Bounds on the spin states of a dimer of edge-sharing t₂g ions with nine electrons

The cluster has six orbitals and nine electrons, with model parameters in eV:
- ions A and B: orbitals xz, yz and xy at ε = 0; U = 3, J = 0.7
Each atom has Σ εᵢnᵢ + U Σ nᵢ↑nᵢ↓, plus Kanamori's (U − 5J/2)nᵢnⱼ − 2J Sᵢ·Sⱼ + J(c†ᵢ↑c†ᵢ↓cⱼ↓cⱼ↑ + h.c.) for each pair of its orbitals. The hopping −t Σσ (c†ᵢσ cⱼσ + h.c.) has t = 0.6 for A(xy)–B(xy); t = −0.2 for A(xz)–B(yz) and A(yz)–B(xz).

E(S) is this finite model's lowest energy with total spin S, measured from 24.9 eV, the rounded minimum without hopping. Which spin is lowest, and how much of the Hilbert space does a proof need?

Bounds are rounded outwards (lower ones down, upper ones up). Differences and percentages come from the printed numbers.

Write n(s) for an atom with n electrons and spin s. The atomic multiplets used below are
- A and B: 3(3/2) at 2.7; 3(1/2) at 4.8 and 6.2; 4(1) at 8.9; 4(0) at 10.3 and 12.4; 5(1/2) at 16; 6(0) at 24

Sort the states of spin S into classes by the multiplet on each atom, merging classes that differ by a symmetry of the bond pattern. If a state's parts have lengths xₖ, then ⟨H⟩ ≥ Σ fₖxₖ² − 2Σ τₖₗxₖxₗ, where fₖ is class k's atomic energy and τₖₗ, for l < k, is the norm of the hopping between two classes. So this comparison matrix's lowest eigenvalue bounds E(S) from below. H also conserves the parity of the electron count in each of {A(xz), B(yz)}, {A(yz), B(xz)} and {A(xy), B(xy)}, so each parity sector can have its own matrix, and E(S) is at least the least of their bounds. Numerically a lowest state lies in (odd, even, even) for S = 1/2 and (odd, odd, odd) for S = 3/2. There the matrix has five classes for S = 1/2 and two classes for S = 3/2. Hopping within a class lowers f by the amount shown.

class | A B | f | τ to earlier rows, S = 1/2 | τ to earlier rows, S = 3/2 | x² at the bound, S = 3/2 | true weight
1 | 5(1/2) 4(1) | 0 | 0.100 within | 0.712 within | 0.942 | 0.961
2 | 5(1/2) 4(0) | 1.4 | 0.633 to 1, 0.422 within | no such state | – | –
3 | 6(0) 3(3/2) | 1.8 | no such state | 0.663 to 1 | 0.058 | 0.039
4 | 5(1/2) 4(0) | 3.5 | 0.447 to 1, 0.275 to 2, 0.0667 within | no such state | – | –
5 | 6(0) 3(1/2) | 3.9 | 0.548 to 1, 0.374 to 2 | no such state | – | –
6 | 6(0) 3(1/2) | 5.3 | 0.548 to 1, 0.337 to 2, 0.163 to 4 | no such state | – | –

With their entries unrounded, the matrices' lowest eigenvalues are at least −0.628 and −0.877. Next, keep all states below a cut in f. Alone they give an upper bound. Keeping their coupling to the rest, whose own block is replaced by floors from its comparison matrix, gives a lower bound. For S = 3/2 the cuts keep 18 and 20 of 20 states. The last row is a verified diagonalization, and the others took 0.08 s in all.

method | E(1/2) | E(3/2)
classes by charge alone | ≥ −0.635 | ≥ −0.877
classes by multiplet | ≥ −0.899 | ≥ −0.877
classes by multiplet and parity | ≥ −0.699 | ≥ −0.877
cut at 1 eV | [−0.607, −0.356] | [−0.811, −0.712]
cut at 3 eV | [−0.537, −0.466] | [−0.811, −0.810]
all states | [−0.5346, −0.5345] | [−0.8106, −0.8105]

For S = 3/2 the multiplet bound in the sector shown misses the last row's upper end by 0.0665 eV, or 8.2% of |E(3/2)|, which measures the gain from hopping. Making the true state's couplings between classes all negative changes nothing, so the slack comes from its parts not attaining the norms and floors. Finer classes needn't help: for S = 1/2, splitting the charge classes by multiplet lowers the bound. The ground state is a quartet, and the doublet is 275.9 to 276.1 meV higher. Given its upper bound, the rows down to classes by charge alone already exclude the other spin shown.

With every hopping scaled, the bound by multiplet and parity and a numerical eigenvector give these brackets.

factor | E(1/2) | E(3/2) | width/|E(3/2)|
0.25 | [−0.111, −0.095] | [−0.1919, −0.1856] | 3.4%
0.5 | [−0.267, −0.205] | [−0.407, −0.384] | 6.0%
1.5 | [−1.245, −1.029] | [−1.380, −1.261] | 9.4%
2 | [−1.907, −1.594] | [−1.901, −1.726] | 10%